TM gap above band 2 of a centred rectangular photonic crystal of round rods, with plane group cm

Light in the plane of an infinite crystal obeys −∇²E = (2πν)² εE, for the field perpendicular to the plane, where ν is 1 over the vacuum wavelength. The cell is spanned by perpendicular vectors of lengths 1 and 0.8, with the extra translation (1/2, 1/2). With centres in fractional coordinates, ε = 16 in a disc of radius 0.04 centred at (0, 0); ε = 16 in discs of radius 0.06 centred at (0.2, 3/4) and (0.3, 1/4); and ε = 1 elsewhere. Bound max ν₂(k) and min ν₃(k) over the Brillouin zone.

Bounds, including that on |k|, are rounded outwards (lower ones down, upper ones up). So are the percentages that bound gap/midgap, which come from the printed bounds on ν.

Wave vectors are listed in the reciprocal basis, so exp(2πi G·r) is periodic for integers G = (h, j) with h + j even, and |G|² = h² + 1.5625j². The discs fill f = 2×π×0.04²/0.8 ≈ 0.01257 and 4×π×0.06²/0.8 ≈ 0.05655 of the cell. So ε has mean 2.037 and Fourier coefficients 15 × Σ f F S, where F = 2J₁(x)/x at x = 2π|G| × radius, and S is the mean of exp(−2πi G·r) over the centres. These are the first few, with each entry calculated from unrounded values:

G | G² | x | F | S | coefficient
(1, 1) | 2.5625 | 0.40, 0.60 | 0.980, 0.955 | 1, 0.309i | 0.185 + 0.250i
(2, 0) | 4 | 0.50, 0.75 | 0.969, 0.931 | 1, −0.809 | −0.456
(0, 2) | 6.25 | 0.63, 0.94 | 0.951, 0.893 | 1, −1 | −0.578
(2, 2) | 10.25 | 0.80, 1.21 | 0.921, 0.829 | 1, 0.809 | 0.742
(3, 1) | 10.5625 | 0.82, 1.23 | 0.919, 0.824 | 1, −0.809i | 0.173 − 0.565i
(1, 3) | 15.0625 | 0.98, 1.46 | 0.886, 0.755 | 1, −0.309i | 0.167 − 0.198i
(4, 0) | 16 | 1.01, 1.51 | 0.879, 0.741 | 1, 0.309 | 0.360

Write [g] for a function's matrix in the kept plane waves. Ritz's method, with [ε], gives upper bounds. By Cauchy–Schwarz, multiplication by a positive g is at least the operator that is [1/g]⁻¹ on those waves and 0 on the rest. Apply that to g = c − ε, with a constant c > 16. The omitted waves then decouple and see ε = c. So replacing [ε] by c − [1/g]⁻¹ gives lower bounds, so long as each omitted wave has |k + G|² ≥ cν².

For example, at k = (1/2, 1/2) keep the two waves with |k + G|² = 41/64, the next having 169/64. The better standing wave puts 0.0691 + 0.0207 of its square in the discs, so ν₁² ≤ (41/64)/(0.0898×16 + 0.9102×1), or ν₁ ≤ 0.523. For ν = 0.352, c ≈ 21.31, and the replacement's larger eigenvalue is c − 1/(0.0898×0.18832 + 0.9102×0.049237) ≈ 5.110, at most |k|²/ν² ≈ 5.170. So ν₁ ≥ 0.352 there.

Symmetry and time reversal leave 1/4 of the zone, a quadrilateral with corners Γ = (0, 0), (1, 0), (1, 9/50) and (0, 41/50). There |k| ≤ 1.025, so c = (least omitted |G| − 1.025)²/0.96², rounded down, serves up to ν = 0.96. Where a coarse search puts the edges:

waves | next G² | c | ν₂ at Γ | ν₃ at (1, 0) | time
17 | 15.0625 | 8.85 | ≤ 0.762, no lower bound | ≤ 0.811, no lower bound | 6 ms
41 | 36 | 26.8 | [0.649, 0.716] | [0.687, 0.785] | 16 ms
131 | 104 | 91.3 | [0.6983, 0.7047] | [0.7606, 0.7696] | 93 ms
349 | 281 | 268 | [0.7029, 0.7041] | [0.7663, 0.7681] | 1.2 s

With 349 waves, the symmetry points and corners have:

k | vacuum ν² | ν₂ | ν₃
Γ | 0, 41/16 (×4) | [0.702, 0.705] | [0.895, 0.899]
(1/2, 1/2) | 0.64 (×2), 2.64 (×2) | [0.545, 0.547] | [0.847, 0.850]
(1, 0) | 1 (×2), 25/16 (×2) | [0.620, 0.622] | [0.766, 0.769]
(1, 9/50) | 1.05 (×3) | [0.593, 0.595] | [0.770, 0.772]

The quadratic form is convex in k. So on a triangle, the top Ritz value in the centre's two lowest states is greatest at a corner, and bounds ν₂ from above. Five triangles give ν₂ ≤ 0.7869:

corners | its ν there
Γ, (1/2, 9/100), (1/2, 1/2) | 0.7669, 0.6783, 0.6124
Γ, (1/2, 1/2), (0, 41/100) | 0.7649, 0.6152, 0.6680
Γ, (1, 0), (1, 9/50) | 0.7869, 0.6468, 0.6504
(0, 41/100), (1/2, 1/2), (0, 41/50) | 0.6896, 0.5773, 0.6426
(1/2, 9/100), (1, 9/50), (1/2, 1/2) | 0.7032, 0.6465, 0.5660

For ν₃, take the lower-bound form, replace it by its tangent in k at the centre, and add a large penalty, of rank two, on its own two lowest states there. The least eigenvalue is then at most ν₃², and concave in k, so it's least at a corner. Five triangles give ν₃ ≥ 0.6995:

corners | its ν there
Γ, (1/2, 9/100), (1/2, 1/2) | 0.8714, 0.8390, 0.7912
Γ, (1/2, 1/2), (0, 41/100) | 0.8725, 0.7862, 0.8343
Γ, (1, 0), (1, 9/50) | 0.8277, 0.7013, 0.6995
(0, 41/100), (1/2, 1/2), (0, 41/50) | 0.8207, 0.8176, 0.7174
(1/2, 9/100), (1, 9/50), (1/2, 1/2) | 0.8269, 0.7043, 0.8226

Now bisect the worst cell repeatedly, each half keeping its parent's bound if that is better.

triangles | max ν₂ ≤ | min ν₃ ≥ | gap/midgap ≥ | time
2 + 2 | 0.8250 | 0.5637 | not proved | 0.7 s
5 + 5 | 0.7869 | 0.6995 | not proved | 2.2 s
20 + 20 | 0.7072 | 0.7557 | 6.6% | 9.1 s
80 + 80 | 0.7041 | 0.7663 | 8.4% | 34 s

So 0.7041 < ν < 0.7663 has no TM mode. Conversely ν₂ ≥ 0.7029 at Γ and ν₃ ≤ 0.7681 at (1, 0), which encloses both edges and limits the ratio to 8.9%. Before rounding, the cutoff's uncertainty in those two levels makes up nearly all of the enclosures' combined width. Those two Ritz states hold 90% and 66% of their electric energy where ε = 16.

TE modes fill this gap: band 1 runs from 0 at Γ to above 0.91 at (1, 9/50).

With 143 waves and other sizes:

radius | max ν₂ | min ν₃
0.025, 0.045 | [0.829, 0.842] | [0.907, 0.927]
0.035, 0.055 | [0.734, 0.744] | [0.805, 0.820]
0.045, 0.065 | [0.663, 0.672] | [0.714, 0.724]
0.055, 0.075 | [0.609, 0.617] | [0.639, 0.648]